The ⁵G terms of i²⁰ with Coulomb repulsion in a trap: a test of Hund's first rule by pair counting

20 electrons occupy the 26 states of one l = 6 shell, without spin–orbit coupling. With n_λ the number of pairs of orbital angular momentum λ,
H = 100 n₀ + 52 n₁ + 40 n₂ + 17 n₃ + 11 n₄ − 4 n₅ − 6 n₆ − 16 n₇ − 14 n₈ − 20 n₉ − 11 n₁₀ − 12 n₁₁ + 32 n₁₂,
scaled and rounded from Coulomb repulsion between nodeless oscillator orbitals, less its monopole part. Bound E, the lowest of the 43 ⁵G terms, and compare it with the term that Hund's rules pick.

Bounds are rounded outwards (lower ones down, upper ones up), the certificate's collected terms down, and the distance to Hund's term up. Gaps and percentages come from the printed numbers.

Hund's term ⁷(L = 21) occurs once and contains the determinant with m = 6, …, −6 up and m = 6, 5, 4, 3, 2, 1, 0 down. That has n₀ = 7/13, n₁ = 63/13, n₂ = 35/13, n₃ ≈ 11.65, n₄ = 63/13, n₅ ≈ 18.88, n₆ = 7, n₇ ≈ 26.59, n₈ = 119/13, n₉ ≈ 34.90, n₁₀ = 147/13, n₁₁ ≈ 44.14 and n₁₂ = 175/13, so, from the unrounded numbers, E(⁷(L = 21)) ≈ −927.44.

Minimizing ⟨H⟩ over mean n_λ ≥ 0, under conditions that every state obeys, bounds E from below. Of the 190 pairs, spin 2 makes Y = n₁ + n₃ + n₅ + n₇ + n₉ + n₁₁ = S(S + 1)/2 + 3·20·18/8 = 138 triplets. L = 4 fixes X = 2 n₁ + 6 n₂ + 12 n₃ + 20 n₄ + 30 n₅ + 42 n₆ + 56 n₇ + 72 n₈ + 90 n₉ + 110 n₁₀ + 132 n₁₁ + 156 n₁₂ at 20 + 20·18·42 = 15140. So E ≥ −3367.6, at n₇ = 512/17, n₈ = 52 and n₉ ≈ 107.88. The squares of the charge and spin multipoles of rank k ≤ 12 can't be negative: G_k = 20 + 2 Σ R_k n_λ ≥ 0 and G′_k = 60 + 2 (Σ_(λ odd) − 3 Σ_(λ even)) R_k n_λ ≥ 0, with the 6j symbol R_k = 13(−1)^λ{6 6 λ; 6 6 k}. The six holes form pairs too. In a channel of w = 2λ + 1 (singlet) or 3(2λ + 1) (triplet) states, reordering the operators counts h_λ = n_λ + w(1 − 2·20/26) ≥ 0 of them, so n₀ ≥ 7/13, n₁ ≥ 63/13, n₂ ≥ 35/13, n₃ ≥ 147/13, n₄ ≥ 63/13, n₅ ≥ 231/13, n₆ ≥ 7, n₇ ≥ 315/13, n₈ ≥ 119/13, n₉ ≥ 399/13, n₁₀ ≥ 147/13, n₁₁ ≥ 483/13 and n₁₂ ≥ 175/13. With v particles unpaired (the seniority), the quasi-spin Casimir gives n₀ = (20 − v)(8 − v)/52. The levels divide into 4 with v = 4 and 39 with v = 6, so n₀ ≤ 16/13.

Each step imposes the violated condition that raises the bound most. Only the closest runners-up are named, and bounds come from the unrounded minima.
1. G₂ = 20 + (770 n₀ + 715 n₁ + 609 n₂ + 460 n₃ + 280 n₄ + 85 n₅ − 105 n₆ − 266 n₇ − 370 n₈ − 385 n₉ − 275 n₁₀ + 484 n₁₂)/385 is −159 there. Imposing G₂ ≥ 0 gives E ≥ −1755.8, at n₅ ≈ 36.58, n₆ = 52, n₇ ≈ 20.11 and n₁₁ ≈ 81.30. In its place, n₁₂ ≥ 175/13 would give −2615.3, n₁₁ ≥ 483/13 would give −2886.8 and G′₉ (which was −89) would give −3014.7.
2. G₄ = 20 + (47124 n₀ + 35904 n₁ + 17136 n₂ − 2907 n₃ − 17297 n₄ − 20880 n₅ − 12600 n₆ + 3066 n₇ + 16542 n₈ + 16632 n₉ − 1584 n₁₀ − 22869 n₁₁ + 9801 n₁₂)/23562 is −117 there. Imposing G₄ ≥ 0 gives E ≥ −1256.4, at n₃ ≈ 43.93, n₅ ≈ 5.41, n₈ = 52, n₉ ≈ 23.71 and n₁₁ ≈ 64.94. In its place, n₁₂ ≥ 175/13 would give −1402.4, G′₁₁ (which was −34) would give −1583.0 and n₁ ≥ 63/13 would give −1584.0.
3. G₆ = 20 + (14212 n₀ + 7106 n₁ − 1938 n₂ − 6460 n₃ − 3800 n₄ + 2451 n₅ + 5253 n₆ + 1086 n₇ − 4710 n₈ − 2365 n₉ + 5797 n₁₀ − 2904 n₁₁ + 484 n₁₂)/7106 is −87.0 there. Imposing G₆ ≥ 0 gives E ≥ −1027.9, at n₁ = 213/91, n₃ ≈ 44.62, n₅ ≈ 12.90, n₉ ≈ 43.37, n₁₀ = 52 and n₁₁ ≈ 34.77. In its place, n₁₂ ≥ 175/13 would give −1093.1.
4. G′₆ = 60 − (42636 n₀ − 7106 n₁ − 5814 n₂ + 6460 n₃ − 11400 n₄ − 2451 n₅ + 15759 n₆ − 1086 n₇ − 14130 n₈ + 2365 n₉ + 17391 n₁₀ + 2904 n₁₁ + 1452 n₁₂)/7106 is −130 there. Imposing G′₆ ≥ 0 gives E ≥ −987.0, at n₃ ≈ 13.91, n₅ ≈ 38.62, n₆ ≈ 20.75, n₈ ≈ 10.22, n₉ ≈ 56.11, n₁₁ ≈ 29.36 and n₁₂ ≈ 21.04. In its place, n₈ ≥ 119/13 would give −1002.0.
5. Imposing n₀ ≥ 7/13 gives E ≥ −967.3, at n₀ = 7/13, n₃ ≈ 13.62, n₅ ≈ 38.51, n₆ ≈ 20.11, n₈ ≈ 11.05, n₉ ≈ 55.25, n₁₁ ≈ 30.62 and n₁₂ ≈ 20.29. In its place, n₁ ≥ 63/13 would give −982.1.
6. Imposing n₁ ≥ 63/13 gives E ≥ −962.4, at n₀ = 7/13, n₁ = 63/13, n₃ ≈ 12.85, n₅ ≈ 29.45, n₆ ≈ 23.25, n₈ ≈ 13.93, n₉ ≈ 50.17, n₁₁ ≈ 40.68 and n₁₂ ≈ 14.29. In its place, n₁₀ ≥ 147/13 would give −963.7.
7. Imposing n₁₀ ≥ 147/13 gives E ≥ −958.8, at n₀ = 7/13, n₁ = 63/13, n₃ ≈ 16.55, n₅ ≈ 32.42, n₆ ≈ 12.65, n₈ ≈ 15.77, n₉ ≈ 45.09, n₁₀ = 147/13, n₁₁ ≈ 39.09 and n₁₂ ≈ 11.74. In its place, G₈ (which was −9.6) would give −959.9.
8. Imposing n₁₂ ≥ 175/13 gives E ≥ −942.7, at n₀ = 7/13, n₁ = 63/13, n₃ ≈ 12.77, n₅ ≈ 41.85, n₆ ≈ 5.52, n₈ ≈ 21.17, n₉ ≈ 41.56, n₁₀ = 147/13, n₁₁ ≈ 36.98 and n₁₂ = 175/13. In its place, n₄ ≥ 63/13 would give −956.4.
9. Imposing n₂ ≥ 35/13 gives E ≥ −926.2, at n₀ = 7/13, n₁ = 63/13, n₂ = 35/13, n₃ ≈ 7.46, n₅ ≈ 48.70, n₈ = 24, n₉ ≈ 39.78, n₁₀ = 147/13, n₁₁ ≈ 37.21 and n₁₂ = 175/13. In its place, G₁₁ (which was −14) would give −939.5.
10. G′₄ = 60 − (47124 n₀ − 11968 n₁ + 17136 n₂ + 969 n₃ − 17297 n₄ + 6960 n₅ − 12600 n₆ − 1022 n₇ + 16542 n₈ − 5544 n₉ − 1584 n₁₀ + 7623 n₁₁ + 9801 n₁₂)/7854 is −58.9 there. Imposing G′₄ ≥ 0 gives E ≥ −921.1, at n₀ = 7/13, n₁ = 63/13, n₂ = 35/13, n₃ ≈ 3.22, n₄ ≈ 10.25, n₅ ≈ 43.87, n₈ ≈ 13.75, n₉ ≈ 50.95, n₁₀ = 147/13, n₁₁ ≈ 35.11 and n₁₂ = 175/13. In its place, n₆ ≥ 7 would give −921.5.
11. Imposing n₃ ≥ 147/13 gives E ≥ −918.1, at n₀ = 7/13, n₁ = 63/13, n₂ = 35/13, n₃ = 147/13, n₄ ≈ 10.25, n₅ ≈ 1.99, n₇ ≈ 69.89, n₈ ≈ 13.75, n₉ ≈ 3.09, n₁₀ = 147/13, n₁₁ ≈ 46.88 and n₁₂ = 175/13. In its place, G₁₀ (which was −11) would give −919.2.
12. Imposing n₉ ≥ 399/13 gives E ≥ −917.5, at n₀ = 7/13, n₁ = 63/13, n₂ = 35/13, n₃ = 147/13, n₄ ≈ 1.64, n₅ ≈ 24.69, n₆ ≈ 10.00, n₇ ≈ 26.10, n₈ ≈ 12.36, n₉ = 399/13, n₁₀ = 147/13, n₁₁ ≈ 40.35 and n₁₂ = 175/13. In its place, G₅ (which was −51) would give −917.5.
13. Imposing n₄ ≥ 63/13 gives E ≥ −913.4, at n₀ = 7/13, n₁ = 63/13, n₂ = 35/13, n₃ = 147/13, n₄ = 63/13, n₅ ≈ 16.49, n₆ ≈ 12.59, n₇ ≈ 33.90, n₈ ≈ 6.56, n₉ = 399/13, n₁₀ = 147/13, n₁₁ ≈ 40.76 and n₁₂ = 175/13. In its place, G₁₁ (which was −1.2) would give −917.0.
14. G₅ = 20 − (5236 n₀ + 3366 n₁ + 578 n₂ − 1700 n₃ − 2320 n₄ − 1107 n₅ + 903 n₆ + 1974 n₇ + 930 n₈ − 1375 n₉ − 1749 n₁₀ + 1936 n₁₁ − 484 n₁₂)/2618 is −5.51 there. Imposing G₅ ≥ 0 gives E ≥ −909.2, at n₀ = 7/13, n₁ = 63/13, n₂ = 35/13, n₃ = 147/13, n₄ = 63/13, n₅ ≈ 18.12, n₆ ≈ 12.44, n₇ ≈ 30.21, n₈ ≈ 6.71, n₉ ≈ 33.50, n₁₀ = 147/13, n₁₁ ≈ 40.01 and n₁₂ = 175/13. In its place, n₈ ≥ 119/13 would give −909.2.
15. Imposing n₈ ≥ 119/13 gives E ≥ −907.0, at n₀ = 7/13, n₁ = 63/13, n₂ = 35/13, n₃ = 147/13, n₄ = 63/13, n₅ ≈ 19.50, n₆ = 10, n₇ ≈ 30.02, n₈ = 119/13, n₉ ≈ 32.26, n₁₀ = 147/13, n₁₁ ≈ 40.07 and n₁₂ = 175/13. In its place, G₈ (which was −2.1) would give −908.2.
Now all 37 hold. For a certificate, subtract the conditions with rounded multipliers, collect terms, and give all 190 pairs the lowest coefficient:
H ≥ H − 10.885 G₂ − 80.532 h₀ − 38.149 h₁ − 2.218 h₁₀ − 26.253 h₁₂ − 24.05 h₂ − 9.3945 h₃ − 4.1846 h₄ − 0.738 G₅ − 0.89355 h₈ + 4.4958 (Y − 138) + 0.046461 (X − 15140)
≥ −750.1357 − 0.8260 n₀ − 0.8265 n₁ − 0.8264 n₂ − 0.8259 n₃ − 0.8258 n₄ − 0.8257 n₅ − 0.8255 n₆ − 0.8254 n₇ − 0.8253 n₈ − 0.8254 n₉ − 0.8254 n₁₀ − 0.8257 n₁₁ − 0.8256 n₁₂
≥ −750.1357 − 190·0.8265 ≥ −907.2. The unrounded certificate, which isn't printed, proves the stronger −907.0.

The best ⁵G vector in 739 determinants, with n_λ ≈ 0.54, 4.95, 2.79, 12.36, 5.27, 20.17, 7.85, 27.02, 10.25, 34.07, 11.84, 39.42, 13.47, gives E ≤ −866.1. Its excess of 41.1 over −907.2 comes from the certificate's terms (multiplier times value in the unrounded state), led by 10.885·1.49 for G₂ (39%), 9.3945·1.06 for h₃ (24%), 0.738·5.59 for G₅ (10%), 38.149·0.105 for h₁ (10%) and 24.05·0.0953 for h₂ (6%). The linear program (20 ms) leaves a gap of 67% of 61.4, that vector's distance to ⁷(L = 21). For O cubic in the fermion operators, O†O + OO† ≥ 0 has no three-body part. These T1 and T2 conditions (0.3 s) raise the bound to −889.9 (gap 39%).
So 37.5 ≤ E − E(⁷(L = 21)) ≤ 61.4, with the lower bound from the run with T1 and T2, whose own certificate isn't printed. The ⁵G terms obey Hund's first rule, as is proved from step 9 on.

Lower and upper bounds on the lowest term of each of these types, measured from ⁷(L = 21):
term | how many | linear program | + T1, T2 | at most
⁵S | 7 | 21.3 | 39.0 | 71.3
⁵P | 13 | 21.2 | 38.8 | 65.0
⁵D | 28 | 21.0 | 38.5 | 61.8
⁵F | 31 | 20.7 | 38.0 | 63.9
⁵G | 43 | 20.4 | 37.5 | 61.4
⁵H | 45 | 19.9 | 36.8 | 59.5
⁵I | 53 | 19.3 | 36.0 | 57.6
⁵K | 52 | 18.7 | 35.0 | 57.0
⁵L | 57 | 17.9 | 34.0 | 53.2